50 bosons in a double well with attraction: bounds from sums of squares

50 bosons share two modes, with hopping 25 and on-site interaction U = −1. S_z is half the population difference, and a constant is dropped. On the 51 states of S = 25, with [S_x, S_y] = iS_z,
H = −S_z² − 50 S_x.
Bound the lowest eigenvalue E.

Bounds are rounded outwards (lower ones down, upper ones up). Gaps and percentages come from the printed numbers, unless stated otherwise.

A coherent state along the unit vector n has ⟨S_x²⟩ = 612.5 n_x² + 12.5, so ⟨H⟩ = −612.5 n_z² − 1250 n_x − 12.5. At n = (1, 0, 0), E ≤ −1262.50. At the unrounded minimum the curvatures of ⟨H⟩/S are 1.000 and 50.00, so harmonic fluctuations would lower its −1262.500 by (√50.00 − √1.000)²/4, to −1271.714 (uncertified). With m the projection on the unrounded best n, the states m = 24 and 23 lie 25.5 and 52.0 above m = 25, and |⟨25|H|23⟩| ≈ 17.5. Mixing m ≥ 23 gives E ≤ −1267.840, m ≥ 21 gives E ≤ −1269.427, m ≥ 17 gives E ≤ −1270.043 and m ≥ 9 gives E ≤ −1270.072.

Berezin–Lieb. H is an integral over coherent-state projectors, which resolve the identity, of a function found by S_x → 26 n_x and S_x² → 26·26.5 n_x² − 13. So E is at least that function's minimum on the sphere. The function is −689 n_z² − 1300 n_x + 13. Adding 689 (n² − 1) and completing squares, E ≥ 13 − 689 − 650²/689 ≥ −1289.21.

Real squares. Adding 1 times the Casimir S_x² + S_y² + S_z² = 650 gives H + 650 = S_x² + S_y² − 50 S_x. Completing each square, E ≥ −650 − 25² ≥ −1275.00. Equality would need the sharp values S_x = 25 and S_y = 0, against ΔS_y ΔS_z ≥ |⟨S_x⟩|/2 = 12.5.

Complex squares are positive too, and bring in the commutators:
A = 1.032 S_x − 24.91, A†A = 1.065024 S_x² − 51.41424 S_x + 620.5081,
B = 0.032 S_z − 0.18 iS_y, B†B = 0.0324 S_y² + 0.001024 S_z² − 0.00576 S_x.
With 1.032 times the Casimir,
H + 670.8 = 1.032 S_x² + 1.032 S_y² + 0.032 S_z² − 50 S_x = A†A/1.032 + B†B/0.032 + r S_y² − 24.91²/1.032,
where r = 1.032 − 0.18²/0.032 ≈ 0.020 > 0. So E ≥ −670.8 − 24.91²/1.032 ≥ −1272.07.

Diagonalization gives E ≤ −1270.07264, which is about 7.57 below the best coherent state's −1262.500. Gaps are shares of that 7.57. The ground state's unrounded moments give ⟨A†A/1.032⟩ ≈ 1.4, ⟨B†B/0.032⟩ ≈ 0.54 and ⟨r S_y²⟩ ≈ 0.068. The harmonic estimate is too low by 22%. The best sums of squares of polynomials of degree d in the spin give these bounds, beside the (uncertified) moments of their dual solutions. Each row has its own certificate, which isn't printed, so d = 1 can beat the rounded squares above.
d | operators | E ≥ | gap | ⟨S_x²⟩ | ⟨S_y²⟩ | ⟨S_z²⟩ | ⟨S_x⟩ | time
1 | 4 | −1272.02357 | 26% | 580.85 | 2.17 | 66.98 | 24.10 | 20 ms
2 | 9 | −1270.07737 | 0.062% | 602.28 | 3.49 | 44.23 | 24.52 | 60 ms
3 | 16 | −1270.07266 | 0.00026% | 602.41 | 3.50 | 44.10 | 24.52 | 0.1 s
exact | – | −1270.07265 | – | 602.41 | 3.50 | 44.10 | 24.52 | –

For other spins, with the linear terms multiplied by S/25, the energy, that scale and each method's gap are below. The row S = 25 uses the figures above, and the others unrounded ones.
S | E ≤ | scale | Berezin–Lieb | real squares | d = 1 | d = 2
6 | −76.25 | 1.26 | 504% | 138% | 64% | 0.027%
25/2 | −322.01 | 3.26 | 334% | 92% | 39% | 0.050%
25 | −1270.07 | 7.57 | 253% | 65% | 26% | 0.062%
50 | −5041.93 | 16.9 | 205% | 48% | 18% | 0.065%
100 | −20086.88 | 36.9 | 176% | 36% | 13% | 0.11%